Onsager's bound for Am¹³⁺

In atomic units and in the continuum, 82 electrons around a fixed charge 95 have H = Σ (pᵢ²/2 − 95/rᵢ) + Σ 1/rᵢⱼ, with 3321 pairs. Bound the lowest energy E.

Final and intermediate bounds are rounded outwards (lower ones down, upper ones up), with their coefficients rounded in the safe direction. Gaps and percentages come from the printed numbers.

1. Bare shells. The repulsion is positive and can be dropped. The levels −9025/(2n²), with 2n² places each, fill as 2, 8, 18, 32, 22, so E ≥ −(9025/2)·(2 + 8/4 + 18/9 + 32/16 + 22/25) ≥ −40080.

2. Screened shells. Let v = δ/(e^(δr) − 1). Lowering the centrifugal 1/r² to v² + δv makes −95v solvable (Eckart), with levels −(95/n − nδ/2)²/2 for all ℓ < n. Once n²δ ≥ 190 a level counts as 0, which is higher. Their filled sum is at least
S = −(95 − δ/2)² − 4(95/2 − δ)² − 9(95/3 − 3δ/2)² − 16(95/4 − 2δ)² = −36100 + 2850δ − 177δ²/2, if δ ≥ 7.6, which unbinds n = 5 and leaves 22 of the 82 at zero energy.
A cloud with potential Q(1/r − v) turns p²/2 − 95/r into Q/95 of the screened operator plus 1 − Q/95 of the bare one, and each is filled separately.

3. Onsager's inequality. The kernel (1 − e^(−μr))/r < 1/r is positive definite, and completing its square about a potential u(r)/r with u(0) = 0 gives Σ 1/rᵢⱼ ≥ Σ u(rᵢ)/rᵢ − ½∫(u′² + u″²/μ²)dr − 41μ. For u = Q(1 − rv) the integral term is Q²(δ + δ³/(5μ²))(15 − π²)/36, and (15 − π²)/36 < 1/7. The best μ/δ is near (2Q²/1435)^(1/3). Here and below, the rows show the best Q from a scan of integers, and a few others.
Q = 41, μ = 1.3δ: E ≥ (41/95)S − (54/95)·40080 − (1681/7 + 1681/(35·1.3²) + 82·1.3/2)δ ≥ −38370 + 908.1δ − 38.20δ², at least −32980 for δ = 12.
Q = 61, μ = 1.7δ: E ≥ (61/95)S − (34/95)·40080 − (3721/7 + 3721/(35·1.7²) + 82·1.7/2)δ ≥ −37530 + 1191δ − 56.83δ², at least −31310 for δ = 10.
Q = 82, μ = 2.1δ: E ≥ (82/95)S − (13/95)·40080 − (6724/7 + 6724/(35·2.1²) + 82·2.1/2)δ ≥ −36650 + 1369δ − 76.39δ², at least −30520 for δ = 9.
Q = 95, μ = 2.3δ: E ≥ S − (9025/7 + 9025/(35·2.3²) + 82·2.3/2)δ ≥ −36100 + 1417δ − 88.5δ², at least −30430 for δ = 8.

4. A trial state. For this bound, take the filling 1s² 2p⁶ 2s² 3d¹⁰ 3s² 3p⁶ 4f¹⁴ 4s² 4p⁶ 4d¹⁰ 5g¹⁸ 5s² 5p², which needn't be the atom's own. Average over determinants and drop exchange. By Newton's theorem each pair repels by at most ⟨1/r⟩ of its later member, so each subshell sees a point charge Z* and can be hydrogenic. Within a nodeless one there is a further factor 1 − C(4n, 2n)/16ⁿ, at most 5/8 for 1s, 0.73 for 2p, 0.78 for 3d, 0.81 for 4f and 0.83 for 5g. Some combination of hydrogenic 2p, 3p, 4p and 5p is orthogonal to the 2p, 3p and 4p already chosen, and serves as 5p with energy at most −Z*²/50; likewise for 2s, 3s, 3p, 4s, 4p, 4d and 5s.
1s²: Z* = 95 − 5/16 = 94.6875, energy −2·94.6875²/2 ≤ −8965
2p⁶: Z* = 95 − 2 − 2.5·0.73 = 91.175, energy −6·91.175²/8 ≤ −6234
2s²: Z* = 95 − 8 − 0.5 = 86.5, energy −2·86.5²/8 ≤ −1870
3d¹⁰: Z* = 95 − 10 − 4.5·0.78 = 81.49, energy −10·81.49²/18 ≤ −3689
3s²: Z* = 95 − 20 − 0.5 = 74.5, energy −2·74.5²/18 ≤ −616
3p⁶: Z* = 95 − 22 − 2.5 = 70.5, energy −6·70.5²/18 ≤ −1656
4f¹⁴: Z* = 95 − 28 − 6.5·0.81 = 61.735, energy −14·61.735²/32 ≤ −1667
4s²: Z* = 95 − 42 − 0.5 = 52.5, energy −2·52.5²/32 ≤ −172
4p⁶: Z* = 95 − 44 − 2.5 = 48.5, energy −6·48.5²/32 ≤ −441
4d¹⁰: Z* = 95 − 50 − 4.5 = 40.5, energy −10·40.5²/32 ≤ −512
5g¹⁸: Z* = 95 − 60 − 8.5·0.83 = 27.945, energy −18·27.945²/50 ≤ −281
5s²: Z* = 95 − 78 − 0.5 = 16.5, energy −2·16.5²/50 ≤ −10
5p²: Z* = 95 − 80 − 0.5 = 14.5, energy −2·14.5²/50 ≤ −8.4
The sum is −26121.4, and rounding up, E ≤ −26120.

Result: −30430 ≤ E ≤ −26120. Relative to the trial state's total binding, 26120, the gaps are 53.4% (no repulsion) and 16.5% (Onsager). Screening with Q = 95 closes 69.1% of the first gap.

Uncertified slack: at Q = 95 and δ = 8 the true one-particle levels are 1s² −4141, 2s² −780, 2p⁶ −775, 3s² −193, 3p⁶ −188, 3d¹⁰ −178, 4s² −30, 4p⁶ −26, 4d¹⁰ −18, 4f¹⁴ −3.9, with 22 left near zero. They sum to about −18237, against S ≈ −18964, so step 2 loses 727. A numerical mean field with exchange gives −27652, which is 1532 below the trial bound. That leaves 2051 of the gap 4310 to Onsager's step and that estimate's own error.

Second case. Onsager's bound for Hs²⁶⁺. 82 electrons around a fixed charge 108 have H = Σ (pᵢ²/2 − 108/rᵢ) + Σ 1/rᵢⱼ, with 3321 pairs.

1. Bare shells. The levels −5832/n², with 2n² places each, fill as 2, 8, 18, 32, 22, so E ≥ −5832·(2 + 8/4 + 18/9 + 32/16 + 22/25) ≥ −51790.

2. Screened shells. Their filled sum is at least
S = −(108 − δ/2)² − 4(54 − δ)² − 9(36 − 3δ/2)² − 16(27 − 2δ)² = −46656 + 3240δ − 177δ²/2, if δ ≥ 8.64, which unbinds n = 5 and leaves 22 of the 82 at zero energy.

3. Onsager's inequality. The kernel (1 − e^(−μr))/r < 1/r is positive definite, and completing its square about a potential u(r)/r with u(0) = 0 gives Σ 1/rᵢⱼ ≥ Σ u(rᵢ)/rᵢ − ½∫(u′² + u″²/μ²)dr − 41μ. The best μ/δ is near (2Q²/1435)^(1/3).
Q = 41, μ = 1.3δ: E ≥ (41/108)S − (67/108)·51790 − (1681/7 + 1681/(35·1.3²) + 82·1.3/2)δ ≥ −49850 + 908.1δ − 33.60δ², at least −43730 for δ = 14.
Q = 61, μ = 1.7δ: E ≥ (61/108)S − (47/108)·51790 − (3721/7 + 3721/(35·1.7²) + 82·1.7/2)δ ≥ −48900 + 1191δ − 49.99δ², at least −41810 for δ = 12.
Q = 82, μ = 2.1δ: E ≥ (41/54)S − (13/54)·51790 − (6724/7 + 6724/(35·2.1²) + 82·2.1/2)δ ≥ −47900 + 1369δ − 67.20δ², at least −40930 for δ = 10.
Q = 93, μ = 2.3δ: E ≥ (31/36)S − (5/36)·51790 − (8649/7 + 8649/(35·2.3²) + 82·2.3/2)δ ≥ −47370 + 1413δ − 76.21δ², at least −40830 for δ = 9.3.

4. A trial state.
1s²: Z* = 108 − 5/16 = 107.6875, energy −2·107.6875²/2 ≤ −11596
2p⁶: Z* = 108 − 2 − 2.5·0.73 = 104.175, energy −6·104.175²/8 ≤ −8139
2s²: Z* = 108 − 8 − 0.5 = 99.5, energy −2·99.5²/8 ≤ −2475
3d¹⁰: Z* = 108 − 10 − 4.5·0.78 = 94.49, energy −10·94.49²/18 ≤ −4960
3s²: Z* = 108 − 20 − 0.5 = 87.5, energy −2·87.5²/18 ≤ −850
3p⁶: Z* = 108 − 22 − 2.5 = 83.5, energy −6·83.5²/18 ≤ −2324
4f¹⁴: Z* = 108 − 28 − 6.5·0.81 = 74.735, energy −14·74.735²/32 ≤ −2443
4s²: Z* = 108 − 42 − 0.5 = 65.5, energy −2·65.5²/32 ≤ −268
4p⁶: Z* = 108 − 44 − 2.5 = 61.5, energy −6·61.5²/32 ≤ −709
4d¹⁰: Z* = 108 − 50 − 4.5 = 53.5, energy −10·53.5²/32 ≤ −894
5g¹⁸: Z* = 108 − 60 − 8.5·0.83 = 40.945, energy −18·40.945²/50 ≤ −603
5s²: Z* = 108 − 78 − 0.5 = 29.5, energy −2·29.5²/50 ≤ −34
5p²: Z* = 108 − 80 − 0.5 = 27.5, energy −2·27.5²/50 ≤ −30
The sum is −35325, and rounding up, E ≤ −35320.

Result: −40830 ≤ E ≤ −35320. Relative to the trial state's total binding, 35320, the gaps are 46.6% (no repulsion) and 15.6% (Onsager). Screening with Q = 93 closes 66.5% of the first gap.

Uncertified slack: at Q = 93 and δ = 9.3 the true one-particle levels are 1s² −5409, 2s² −1063, 2p⁶ −1057, 3s² −299, 3p⁶ −293, 3d¹⁰ −281, 4s² −79, 4p⁶ −74, 4d¹⁰ −64, 4f¹⁴ −48, 5s² −20, 5p⁶ −18, 5d¹⁰ −14, 6s² −9.5, 6p² −8.6. They sum to about −26690, against (31/36)S − (5/36)·51790 ≈ −28013, so step 2 loses 1323. A numerical mean field with exchange gives −37300, which is 1980 below the trial bound. That leaves 2207 of the gap 5510 to Onsager's step and that estimate's own error.